Sturmian bounds for H₅⁴⁺ as a piece of the face-centred cubic lattice

Nuclei 1–5, each of charge 1, are fixed at (0,0,1), (0,1,0), (0,1,2), (1,1,1) and (2,2,1), in units of 3/√2. An electron in ℝ³, at distances r₁, …, r₅ from them, has H = −½Δ − 1/r₁ − … − 1/r₅ in atomic units. We enclose its ground energy E.

Bounds are rounded outwards (lower ones down, upper ones up), and the ratios Mv/v up for E's lower bound and down for its upper one. Gaps and percentages of −E come from the printed bounds.

The point group Cs makes the sites within {2,3} equivalent. The table gives the distances Rᵢⱼ, the potential of the other charges Zⱼ, and ⟨H⟩ (rounded up) in each nucleus's own 1s orbital. Distances, overlaps and matrices are shown rounded, but used unrounded.
site | to 1 | to 2 | to 3 | to 4 | to 5 | Σ Zⱼ/Rᵢⱼ | 1s energy
1 | 0 | 3 | 3 | 3 | 6 | 1.17 | −1.65
2 | 3 | 0 | 4.24 | 3 | 5.20 | 1.09 | −1.58
4 | 3 | 3 | 3 | 0 | 3 | 1.33 | −1.82
5 | 6 | 5.20 | 5.20 | 3 | 0 | 0.885 | −1.38
Site 4 gives E ≤ −1.82, and merging all 5 units of charge gives E ≥ −12.5.

In the inner product of −½Δ + k²/2, k/rᵢ = Σₙ Pᵢₙ/n, where Pᵢₙ projects on the n² Sturmians of shell n about site i (hydrogen orbitals, all with exponent k). So H ≥ −k²/2 exactly when K = Σ ZᵢPᵢₙ/n is at most k (Birman–Schwinger). Past shell N, replacing 1/n by 1/(N+1) raises K and gives a lower bound on E, while replacing it by 0 gives an upper bound. As Σₙ Pᵢₙ = 1, either leaves a finite matrix.

For N = 1, K ≤ 2.5 + ½Σ ZᵢPᵢ₁, and that sum's nonzero eigenvalues are those of Mᵢⱼ = S(Rᵢⱼ)Zⱼ, with the overlap S(R) = (1+kR)e^(−kR). For a positive v, the top one lies between the least and greatest (Mv)ᵢ/vᵢ (Collatz–Wielandt). At k = 3.05, S(3) = 0.0011 and the rest are under 0.0005. With v = 1 the greatest ratio is 1.005. So K ≤ 2.5 + 1.005/2 ≤ 3.05, and E ≥ −4.65125.
For the upper bound, K ≥ Σ ZᵢPᵢ₁. At k = 1.27, S(3) = 0.107, S(4.24) = 0.029, S(5.20) = 0.010 and S(6) = 0.0042. Here are M, with its columns summed over equivalent sites, and a v:
M | 1 | 2,3 | 4 | 5 | v | Mv/v
1 | 1 | 0.213 | 0.107 | 0.004 | 4 | 1.348
2 | 0.107 | 1.029 | 0.107 | 0.010 | 4 | 1.274
4 | 0.107 | 0.213 | 1 | 0.107 | 5 | 1.298
5 | 0.004 | 0.021 | 0.107 | 1 | 2 | 1.316
So K reaches 1.274 ≥ 1.27, and E ≤ −0.80645.

More shells, with k tuned, give these bounds in interval arithmetic. Only functions invariant under Cs are needed, as the ground state is positive.
N | functions | tail 5/(N+1) | lower | upper | gap/(−E) | time
1 | 4 | 5/2 | −4.51 | −0.82 | 193% | 20 ms
2 | 17 | 5/3 | −2.76 | −1.15 | 84% | 20 ms
3 | 44 | 5/4 | −2.17 | −1.50 | 35% | 20 ms
4 | 90 | 1 | −2.01 | −1.72 | 15% | 30 ms
6 | 259 | 5/7 | −1.941 | −1.884 | 3.0% | 60 ms
8 | 564 | 5/9 | −1.929 | −1.906 | 1.2% | 0.3 s
12 | 1742 | 5/13 | −1.9228 | −1.9159 | 0.36% | 3.1 s
From N = 8 to 12 the gap falls like N^−3.0. The upper bound passes site 4's −1.82 by N = 6. An uncertified Ritz calculation in 251 Gaussians gives −1.9201.

A cut only misprices the weight beyond it. Here, uncertified, are the N = 12 trial state's weights ⟨Pᵢₙ⟩ in percent, the Gaussians' ⟨1/rᵢ⟩ = −∂E/∂Zᵢ, and the same derivative of the N = 2 lower bound.
site | n=1 | 2 | 3 | 4 | 5 | 6 | 7 | n>7 | ⟨1/rᵢ⟩ | at N=2
1 | 13.7 | 19.7 | 28.1 | 23.4 | 7.9 | 2.6 | 1.5 | 3.1 | 0.503 | 1.17
2 | 7.5 | 14.2 | 27.5 | 30.4 | 12.7 | 2.1 | 1.7 | 3.9 | 0.422 | 1.01
4 | 40.3 | 28.1 | 18.2 | 8.8 | 1.8 | 0.9 | 0.6 | 1.3 | 0.770 | 1.27
5 | 0.6 | 2.4 | 9.8 | 23.6 | 29.2 | 18.7 | 7.3 | 8.4 | 0.262 | 0.804
So ⟨−½Δ⟩ ≈ −1.920 + 0.503 + 2×0.422 + 0.770 + 0.262 ≈ 0.46. Cutting only some sites from 8 shells to 2 drops the lower bound from −1.929 to −2.161 for {2,3} (12% of −E), −2.112 for {5} (9.6%), −2.010 for {1} (4.2%) and −1.963 for {4} (1.8%).

Taking one nucleus away, with the others fixed, releases its repulsion less the rise in E:
removed | N | new E | repulsion lost | net energy released
1 | 11 | [−1.5396, −1.5317] | [1.1666, 1.1667] | [0.775, 0.791]
2 | 10 | [−1.574, −1.562] | [1.0948, 1.0949] | [0.734, 0.753]
4 | 11 | [−1.436, −1.423] | [1.3333, 1.3334] | [0.833, 0.854]
5 | 13 | [−1.6814, −1.6778] | [0.8849, 0.8850] | [0.639, 0.651]
Losing nucleus 4 provably releases most among these.